Three lower bounds compared for a quartic-plus-sextic potential in two dimensions

(a) A particle in two dimensions has H = −∇² + V with V = r⁶/2 − r⁴/2 (ħ²/2m = 1). E₀ is its lowest energy. Bound E₀ by a solvable potential, by a factorization and by Temple's inequality.
(b) As in (a), with V = r⁶ − r⁴/2.

Bounds are rounded outwards (lower ones down, upper ones up), and energy variances are rounded up. Gaps, percentages and ratios of misses come from the rounded numbers as printed.

(a) The ground state has no node, so work among radial states. Here ∇²ψ = ψ″ + ψ′/r, with weight r.

The harmonic potential V₀ = r² has levels eₙ = 4n + 2. Since
  V − V₀ + 9/8 = r⁶/2 − r⁴/2 − r² + 9/8 = (1/2)r²(r² − 1)² + (1/2)(r² − 3/2)² ≥ 0
min–max gives E₀ ≥ 2 − 9/8 = 7/8.

For real W(r), integrating ‖ψ′ + Wψ‖² by parts gives H = A†A + U, with A = d/dr + W and U = V + div W − W², where div W = W′ + W/r (it is enough to treat ψ that vanish near r = 0). As A†A ≥ 0, E₀ ≥ inf U, and a number lies under U if the difference can be written with no negative term. With W = kr³ + br² + ar, U = (1/2 − k²)r⁶ − 2bkr⁵ − (2ak + b² + 1/2)r⁴ − 2abr³ + (4k − a²)r² + 3br + 2a, and inf U is largest near a = 1.08, b = −0.566 and k = 0.693. For W = 27r³/40 − 21r²/40 + 21r/20,
  div W = 27r²/10 − 63r/40 + 21/10 and W² = 729r⁶/1600 − 567r⁵/800 + 2709r⁴/1600 − 441r³/400 + 441r²/400
  U = 71r⁶/1600 + 567r⁵/800 − 3509r⁴/1600 + 441r³/400 + 639r²/400 − 63r/40 + 21/10
  U − 173/100 = (r − 1/2)²[(r − 4/3)²(71r²/1600 + 4183r/4800 + 5031/6400) + r²/128 + 437r/43200 + 10787/894400] + (7921/572416)(r − 502/445)² ≥ 0
so E₀ ≥ 173/100 = 1.73.

Let E₁ be the next level in this sector. The harmonic potential V₀ = 4r² has levels eₙ = 2(4n + 2). Since
  V − V₀ + 6 = r⁶/2 − r⁴/2 − 4r² + 6 = (r² − 2)²(r²/2 + 3/2) ≥ 0
min–max gives E₁ ≥ 12 − 6 = 6. If E₁ ≥ ρ, then (H − E₀)(H − ρ) ≥ 0, so a state of mean energy η < ρ and variance σ² gives Temple's bounds η − σ²/(ρ − η) ≤ E₀ ≤ η.

For ψ = φ = e^(−r²), (H − 4)ψ = (r⁶/2 − r⁴/2 − 4r²)φ. Averaging over the normalized φ², ⟨rⁿ⁺²⟩/⟨rⁿ⟩ = (n + 2)/4, so ⟨r²⟩ = 1/2, ⟨r⁴⟩ = 1/2, ⟨r⁶⟩ = 3/4, ⟨r⁸⟩ = 3/2, ⟨r¹⁰⟩ = 15/4 and ⟨r¹²⟩ = 45/4. Then
  (ψ, (H − 4)ψ) = ⟨r⁶/2 − r⁴/2 − 4r²⟩ = 3/8 − 1/4 − 2 = −15/8
  ‖(H − 4)ψ‖² = ⟨r¹²/4 − r¹⁰/2 − 15r⁸/4 + 4r⁶ + 16r⁴⟩ = 45/16 − 15/8 − 45/8 + 3 + 8 = 101/16
so η = 4 − 15/8 = 17/8 and σ² = 101/16 − (15/8)² = 179/64. Thus E₀ ≥ 17/8 − (179/64)/(6 − 17/8) = 87/62 > 1.40.

So 1.73 ≤ E₀ ≤ 2.13, a gap of 22% of the zero-point energy (1.86). Numerically (uncertified) E₀ ≈ 1.787. On the same scale the lower bounds 0.87, 1.73 and 1.40 miss it by 49%, 3.1% and 21%, and the upper by 18%. Here the factorization comes 0.387/0.057 ≈ 6.8 times closer than Temple's inequality.

(b) The harmonic potential V₀ = r² has levels eₙ = 4n + 2. Since
  V − V₀ + 5/8 = r⁶ − r⁴/2 − r² + 5/8 = r²(r² − 3/4)² + (r² − 25/32)² + 15/1024 ≥ 0
min–max gives E₀ ≥ 2 − 5/8 = 11/8.

With W = br³ + ar, U = (1 − b²)r⁶ − (2ab + 1/2)r⁴ + (4b − a²)r² + 2a, and inf U is largest near a = 1.08 and b = 0.537. For W = r³/2 + 13r/12,
  div W = 2r² + 13/6 and W² = r⁶/4 + 13r⁴/12 + 169r²/144
  U = 3r⁶/4 − 19r⁴/12 + 119r²/144 + 13/6
  U − 17/8 = 3r⁶/4 − 19r⁴/12 + 119r²/144 + 1/24 = (3/4)r²(r² − 9/8)² + (5/48)(r² − 3/5)² + 5r²/2304 + 1/240 ≥ 0
so E₀ ≥ 17/8 = 2.125.

The harmonic potential V₀ = 4r² has levels eₙ = 2(4n + 2). Since
  V − V₀ + 31/8 = r⁶ − r⁴/2 − 4r² + 31/8 = (r² − 4/3)²(r² + 13/6) + 5/216 ≥ 0
min–max gives E₁ ≥ 12 − 31/8 = 65/8.

For ψ = (1 + r²)φ with φ = e^(−3r²/2), (H − 2)ψ = (r⁸ + r⁶/2 − 19r⁴/2 + 7r²)φ. Averaging over the normalized φ², ⟨rⁿ⁺²⟩/⟨rⁿ⟩ = (n + 2)/6, so ⟨r²⟩ = 1/3, ⟨r⁴⟩ = 2/9, ⟨r⁶⟩ = 2/9, ⟨r⁸⟩ = 8/27, ⟨r¹⁰⟩ = 40/81, ⟨r¹²⟩ = 80/81, ⟨r¹⁴⟩ = 560/243 and ⟨r¹⁶⟩ = 4480/729. Then
  ‖ψ‖² = ⟨r⁴ + 2r² + 1⟩ = 2/9 + 2/3 + 1 = 17/9
  (ψ, (H − 2)ψ) = ⟨r¹⁰ + 3r⁸/2 − 9r⁶ − 5r⁴/2 + 7r²⟩ = 40/81 + 4/9 − 2 − 5/9 + 7/3 = 58/81
  ‖(H − 2)ψ‖² = ⟨r¹⁶ + r¹⁴ − 75r¹²/4 + 9r¹⁰/2 + 389r⁸/4 − 133r⁶ + 49r⁴⟩ = 4480/729 + 560/243 − 500/27 + 20/9 + 778/27 − 266/9 + 98/9 = 1678/729
so η = 2 + (58/81)/(17/9) = 364/153 and σ² = (1678/729)/(17/9) − (58/153)² < 1.08. Thus E₀ ≥ 364/153 − 1.08/(65/8 − 364/153) > 2.191.

So 2.191 ≤ E₀ ≤ 2.380, a gap of 8.0% of the zero-point energy (2.36). Numerically (uncertified) E₀ ≈ 2.3370. On the same scale the lower bounds 1.375, 2.125 and 2.191 miss it by 41%, 9.0% and 6.2%, and the upper by 1.8%. Here Temple's inequality comes 0.212/0.146 ≈ 1.5 times closer than the factorization.